Sharing out the kinetic energy in H₈⁷⁺ as a piece of the simple cubic lattice

Nuclei 1–8, each of charge 1, are fixed at (0,0,0), (0,1,0), (1,1,0), (1,1,1), (1,2,0), (1,2,1), (2,0,1) and (2,1,1). An electron in ℝ³, at distances r₁, …, r₈ from them, has H = −½Δ − 1/r₁ − … − 1/r₈ in atomic units. How well do fragments of fewer than 8 nuclei bound its ground energy E from below?

Bounds are rounded outwards (lower ones down, upper ones up). Gaps, and the percentages of them closed, come from the printed bounds.

The point group C₂ makes the sites within {1,7}, {2,8}, {3,4} and {5,6} equivalent. The distances are
site | to 1 | to 2 | to 3 | to 4 | to 5 | to 6 | to 7 | to 8
1 | 0 | 1 | 1.41 | 1.73 | 2.24 | 2.45 | 2.24 | 2.45
2 | 1 | 0 | 1 | 1.41 | 1.41 | 1.73 | 2.45 | 2.24
3 | 1.41 | 1 | 0 | 1 | 1 | 1.41 | 1.73 | 1.41
5 | 2.24 | 1.41 | 1 | 1.41 | 0 | 1 | 2.45 | 1.73

If H is an average of Hamiltonians with charges on fewer sites, E is at least the average of their ground energies, since H's ground state is a trial state for each of these fragments. If each fragment's weight is shared among its images under C₂, it's enough to match the total charges 2 on {1,7}, 2 on {2,8}, 2 on {3,4} and 2 on {5,6}. Single atoms do best with charge 8 each and the weights 1/4, 1/4, 1/4 and 1/4, which gives E ≥ −32. For more sites, a search with linear programs picks weights, and charges in steps of 0.5. Beyond pairs it skips some sets of sites, favouring the most spread out. Pairs are certified in spheroidal coordinates, larger fragments by Birman–Schwinger.

With nearest-neighbour pairs:
−½Δ − 4/r₁ − 4/r₂ (sites 1 apart) ≥ −12.74, weight 1/2
−½Δ − 4/r₃ − 4/r₅ (sites 1 apart) ≥ −12.74, weight 1/2
The charges add up: (1/2)(4) = 2 on {1,7}; (1/2)(4) = 2 on {2,8}; (1/2)(4) = 2 on {3,4}; (1/2)(4) = 2 on {5,6}. So E ≥ −(1/2)(12.74) − (1/2)(12.74) ≥ −12.74.

With all pairs:
−½Δ − 4/r₁ − 4/r₄ (sites 1.73 apart) ≥ −10.41, weight 1/4
−½Δ − 4/r₁ − 4/r₆ (sites 2.45 apart) ≥ −9.65, weight 1/4
−½Δ − 4/r₂ − 4/r₈ (sites 2.24 apart) ≥ −9.81, weight 1/4
−½Δ − 4/r₃ − 4/r₆ (sites 1.41 apart) ≥ −11.08, weight 1/4
The charges add up: (1/4)(4) + (1/4)(4) = 2 on {1,7}; (1/4)(8) = 2 on {2,8}; (1/4)(4) + (1/4)(4) = 2 on {3,4}; (1/4)(4) + (1/4)(4) = 2 on {5,6}. So E ≥ −(1/4)(10.41) − (1/4)(9.65) − (1/4)(9.81) − (1/4)(11.08) ≥ −10.24.

With triples:
−½Δ − 2.5/r₁ − 2.5/r₄ − 2.5/r₅ (sites 1.73, 2.24, 1.41 apart) ≥ −6.67, weight 1/4
−½Δ − 3/r₁ − 3/r₄ − 3/r₅ ≥ −8.66, weight 1/4
−½Δ − 2.5/r₁ − 2.5/r₅ − 2.5/r₈ (sites 2.24, 2.45, 1.73 apart) ≥ −5.95, weight 1/4
−½Δ − 2.5/r₂ − 2.5/r₃ − 3/r₈ (sites 1, 2.24, 1.41 apart) ≥ −8.12, weight 1/4
The charges add up: (1/4)(2.5) + (1/4)(3) + (1/4)(2.5) = 2 on {1,7}; (1/4)(2.5) + (1/4)(5.5) = 2 on {2,8}; (1/4)(2.5) + (1/4)(3) + (1/4)(2.5) = 2 on {3,4}; (1/4)(2.5) + (1/4)(3) + (1/4)(2.5) = 2 on {5,6}. So E ≥ −(1/4)(6.67) − (1/4)(8.66) − (1/4)(5.95) − (1/4)(8.12) ≥ −7.35.

With quadruples:
−½Δ − 2/r₁ − 2/r₃ − 2/r₆ − 2/r₈ (sites 1.41, 2.45, 2.45, 1.41, 1.41, 1.41 apart) ≥ −6.61, weight 1
Its images average to H, so E ≥ −6.61.

All 8 nuclei together, with 9 Sturmian shells each, give −6.2289 ≤ E ≤ −6.2194 in 1.6 s. Gaps are measured from −6.2194.
fragments | site sets tried | lower | gap/(−E) | previous gap closed | added time
atoms | 4 | −32 | 415% | – | –
nearest-neighbour pairs | 5 | −12.74 | 105% | 75% | 0.1 s
all pairs | 16 | −10.24 | 65% | 38% | 0.2 s
triples | 16 | −7.35 | 18% | 72% | 28 s
quadruples | 14 | −6.61 | 6.3% | 65% | 27 s

By weight, the chosen pairs are 1.96 apart, against 1.61 over all 28 pairs. Searching again without one pair and its equivalents takes −10.24 to −10.37 for {1,4}, −10.37 for {2,8}, −10.37 for {3,6} and −10.28 for {1,6}. The pair bound lets each fragment choose its own state, with these uncertified moments:
state | ⟨−½Δ⟩ | ⟨1/r⟩ at 1,7 | ⟨1/r⟩ at 2,8 | ⟨1/r⟩ at 3,4 | ⟨1/r⟩ at 5,6
{1,4}, charges 4, 4 | 7.59 | 2.25 | – | 2.25 | –
{1,6}, charges 4, 4 | 7.94 | 2.20 | – | – | 2.20
{2,8}, charges 4, 4 | 7.89 | – | 2.21 | – | –
{3,6}, charges 4, 4 | 7.24 | – | – | 2.29 | 2.29
all 8 | 1.4 | 0.632 | 0.889 | 1.33 | 0.973
On average they pay 7.67 of kinetic energy for 17.9 of attraction, where the real state pays 1.4 for 7.6.

The nuclei repel by at least 19.38, so the −12.74 from nearest-neighbour pairs, unlike the atoms' bound, puts this geometry above −0.5, the energy of hydrogen and 7 distant bare nuclei.